Seven quantum particles joined as a network of 11 bonds: bounds from springs

Seven distinguishable particles of mass 1 move in the three-dimensional continuum at zero total momentum. They are bonded along 12, 15, 16, 25, 26, 27, 35, 36, 45, 46, 56, and H = Σpᵢ²/2mᵢ + Σ_bonds v(r), with ħ = 1. Bound the ground-state energy E for v = −1/r and v = r.

Bounds are rounded outwards (lower ones down, upper ones up), and the constants in their formulas in the safe direction. Percentages come from the printed numbers.

If the kinetic energy is at least Σap², with each p conjugate to its bond, then E is at least the sum of the lowest levels e(a) of ap² + v. The naive split divides each particle's 1/2m equally among its bonds. Any springs kr²/2 on the bonds give a split that wastes nothing: if their ground state has ⟨r²⟩ = (3/2)D on a bond, then a = kD²/2 and p = Σₗ⟨rₗ·r⟩pₗ/⟨r²⟩ (optimized Hall–Post). In the tables D, a and e are rounded down in turn, and sums count each bond of a row. For k = 1 the normal modes' z = ω² solve (z − 2)(z − 6)(z⁴ − 14z³ + 65z² − 112z + 56) = 0, and are 0.839, 2, 2.31, 4.69, 6, 6.16, so Σω = ΣD ≈ 10.95.
bonds | naive a | D | a
12 | 1/6 + 1/8 = 7/24 | 0.97543 | 0.47573
15, 16 | 1/6 + 1/10 = 4/15 | 0.93695 | 0.43893
25, 26 | 1/8 + 1/10 = 9/40 | 0.90956 | 0.41364
27 | 1/8 + 1/2 = 5/8 | 1.30307 | 0.84899
35, 36, 45, 46 | 1/4 + 1/10 = 7/20 | 1.03980 | 0.54059
56 | 1/10 + 1/10 = 1/5 | 0.81649 | 0.33332

For v = −1/r, scaling gives e(a) = −0.25/a. The best springs obey k ∝ 1/D^(3/2), solved by iteration (0.06 s) and rounded.
bond | naive e | e at k = 1 | tuned k | D | a | e
12 | −0.8572 | −0.5256 | 0.73 | 1.1263 | 0.4630 | −0.5400
15 (×2) | −0.9375 | −0.5696 | 0.81 | 1.0527 | 0.4488 | −0.5571
25 (×2) | −1.1112 | −0.6044 | 0.83 | 1.0354 | 0.4449 | −0.5620
27 | −0.4000 | −0.2945 | 0.17 | 2.9738 | 0.7516 | −0.3327
35 (×4) | −0.7143 | −0.4625 | 0.57 | 1.3316 | 0.5053 | −0.4948
56 | −1.2500 | −0.7501 | 1 | 0.9147 | 0.4183 | −0.5977
Summing over bonds gives E ≥ −9.4618 (naive), −5.7682 (k = 1) and −5.6878 (tuned k). Parabolas α + 0.15 kr²/2 that touch v lie above it, so envelope theory gives Σα + (3/2)Σω ≤ −7.5832 + 13.0545 × √0.15, and E ≤ −2.5272. A Gaussian with variances sD has ⟨H⟩ ≤ 3.2637/s − 7.9379/√s, so E ≤ −4.8265 at s = 0.676. Write it as exp(−ρ²/4s). Any function of this hyperradius ρ sees at most −0.72527∇² − 32.251/ρ in 18 dimensions, the operator that reproduces those terms, so E ≤ −4.9623.
Thus −5.6878 ≤ E ≤ −4.9623. Relative to the best upper bound, the three splits fall short by 91%, 16% and 15%, and the envelope misses by 49%. Tuning the springs closes 10% of the gap left at k = 1.

For v = r, scaling gives e(a) ≥ 2.3381 a^(1/3). The best springs obey k ∝ 1/√D, solved by iteration (0.06 s) and rounded.
bond | naive e | e at k = 1 | tuned k | D | a | e
12 | 1.550 | 1.82522 | 0.91 | 1.01750 | 0.47106 | 1.81923
15 (×2) | 1.504 | 1.77689 | 0.93 | 0.97226 | 0.43955 | 1.77773
25 (×2) | 1.422 | 1.74209 | 0.95 | 0.94229 | 0.42175 | 1.75340
27 | 1.999 | 2.21393 | 0.75 | 1.49208 | 0.83486 | 2.20157
35 (×4) | 1.647 | 1.90466 | 0.87 | 1.10614 | 0.53224 | 1.89480
56 | 1.367 | 1.62112 | 1 | 0.84364 | 0.35586 | 1.65687
Summing over bonds gives E ≥ 17.356 (naive), 20.31687 (k = 1) and 20.31913 (tuned k). Parabolas α + 0.856 kr²/2 that touch v lie above it, so envelope theory gives Σα + (3/2)Σω ≤ 7.177 + 15.506 × √0.856, and E ≤ 21.524. A Gaussian with variances sD has ⟨H⟩ ≤ 3.8763/s + 17.983 √s, so E ≤ 20.378 at s = 0.571. Functions of its hyperradius see at most −0.86140∇² + 4.2979 ρ in 18 dimensions, so E ≤ 20.365.
Thus 20.31913 ≤ E ≤ 20.365. Relative to the best upper bound, the three splits fall short by 15%, 0.24% and 0.23%, and the envelope misses by 5.7%. Tuning the springs closes 5% of the gap left at k = 1.